Bounds on the charge gap of a C₁₂H₁₀ hydrocarbon with two pentagons in the Hubbard model

The molecule is C₁₂H₁₀, with the SMILES C=CC1=CC=CC1=C1C=CC=C1. Its 12 carbons, numbered in that order, have one π orbital each, and the 13 bonds are 1–2–…–12, 3–7 and 8–12. The Hamiltonian is H = −Σ tᵢⱼhᵢⱼ + U Σ nᵢ↑nᵢ↓, where hᵢⱼ = Σσ (c†ᵢσ cⱼσ + h.c.) hops along a bond. The hopping tᵢⱼ is 1.1 on 1–2, 3–4, 5–6, 7–8, 9–10 and 11–12, and 0.9 on the other bonds, with U = 8.

E(N) is the lowest energy of this finite lattice model with N π electrons and any spin. We bound Δ = E(13) + E(11) − 2E(12), the model's ionization energy less its electron affinity.

Bounds are rounded outwards (lower ones down, upper ones up). Differences and percentages come from the printed numbers.

The Hückel levels are −2.3221, −1.9103, −1.3220, −0.9817, −0.7385, −0.5728, −0.0319, 0.9297, 1.3921, 1.6385, 1.7769 and 2.1420, so 12 free electrons close a shell below a gap of 0.5409. Atom by atom, the frontier orbitals are (0.49, 0.26, −0.44, −0.43, 0.26, 0.49, −0.01, −0.05, −0.01, 0.03, 0.03, −0.01) at −0.5728 and (0.21, 0.01, −0.25, 0.31, 0.32, −0.25, −0.40, 0.39, 0.25, −0.32, −0.32, 0.25) at −0.0319.

energy | N = 11 | N = 12 | N = 13 | second difference
free electrons | −15.1220 | −15.6948 | −15.7267 | 0.5409
least interaction energy | 0 | 0 | 8 | 8
best determinant found (upper bounds) | −4.029 | −2.811 | 3.814 | 5.407
Lanczos vector (upper bounds) | −5.786 | −4.250 | 1.907 | 4.621

The Lanczos vectors have spins 1/2, 0 and 1/2. To prove Δ > 0, lower bounds on E(11) and E(13) must add up to more than 2×(−4.250) = −8.500. For each N we minimize ⟨H⟩ over moments for which ⟨A†B⟩ is a positive semidefinite matrix and ⟨A†(Σnᵢ − N)⟩ = 0, averaging over the symmetry (9↔12, 10↔11), and verify the dual solution in interval arithmetic. For N = 11 and 13 every multiplet has a member with total Sᶻ = ½, so that is fixed too. Rung 0 draws A and B from 1, cᵢσ, nᵢ, nᵢ↑nᵢ↓, cᵢ↑cᵢ↓ and the spins Sᵢ, and each later rung adds a family, all together with adjoints, spin-rotated images and i ↔ j.

rung | added | most moments | seconds | E(11) ≥ | E(12) ≥ | E(13) ≥ | Δ ≥ | Δ ≤
0 | – | 648 | 1.0 | −15.104 | −15.597 | −7.727 | −14.331 | 27.315
1 | nᵢ↓cᵢ↑ on the 12 atoms | 932 | 1.6 | −7.702 | −5.502 | 0.186 | 0.984 | 7.125
2 | Sᶻᵢcⱼ↑ + S⁻ᵢcⱼ↓ on the 13 bonds | 2086 | 11 | −6.808 | −4.695 | 1.112 | 2.804 | 5.511
3 | nᵢcⱼ↑ on the 13 bonds | 3885 | 56 | −6.711 | −4.684 | 1.210 | 2.999 | 5.489

Rung 1 is the first to prove Δ > 0. By the last, 12 electrons are favoured over both 11 and 13 for every chemical potential between −4.250 + 6.711 = 2.461 and 1.210 + 4.250 = 5.460. From rung 1 on, the interaction provably widens the free gap of 0.5409. The last brackets on the three energies are 0.925, 0.434 and 0.697 wide, which makes that on Δ 2.490 wide, or 54% of the trial states' |Δ|.

Rung 2 gives these bounds when it is told less about the sector.

rung 2 with | E(11) ≥ | E(12) ≥ | E(13) ≥ | Δ ≥ | Δ ≤
no condition on Sᶻ | −6.835 | −4.695 | 1.041 | 2.706 | 5.511
only ⟨Σnᵢ⟩ = N | −6.835 | −4.695 | 1.041 | 2.706 | 5.511

These are some of the last rung's uncertified moments, with the symmetry-averaged trial states' in brackets.

moment | N = 11 | N = 12 | N = 13
⟨n₁⟩ | 0.972 (0.958) | 1.000 (1.000) | 1.020 (1.012)
⟨n₂⟩ | 0.944 (0.923) | 1.000 (1.000) | 1.042 (1.022)
⟨n₃⟩ | 0.878 (0.787) | 1.001 (1.001) | 1.110 (1.113)
⟨n₄⟩ | 0.913 (0.853) | 1.000 (1.000) | 1.085 (1.085)
⟨n₅⟩ | 0.929 (0.903) | 1.000 (1.000) | 1.076 (1.079)
⟨n₆⟩ | 0.920 (0.895) | 1.000 (1.001) | 1.079 (1.087)
⟨n₇⟩ | 0.866 (0.855) | 0.999 (0.997) | 1.126 (1.168)
Σ⟨nᵢ↑nᵢ↓⟩ | 0.370 (0.389) | 0.497 (0.472) | 1.395 (1.417)

For other values of U rung 2 gives:

U | E(11) | E(12) | E(13) | Δ ≥ | trial Δ | Δ ≤
1 | [−12.948, −12.835] | [−13.006, −12.925] | [−12.500, −12.428] | 0.402 | 0.587 | 0.749
2 | [−11.293, −10.964] | [−10.856, −10.634] | [−9.745, −9.526] | 0.230 | 0.778 | 1.222
4 | [−9.054, −8.332] | [−7.815, −7.375] | [−5.320, −4.799] | 0.376 | 1.619 | 2.499
16 | [−5.159, −4.105] | [−2.483, −2.221] | [10.848, 11.714] | 10.131 | 12.051 | 12.575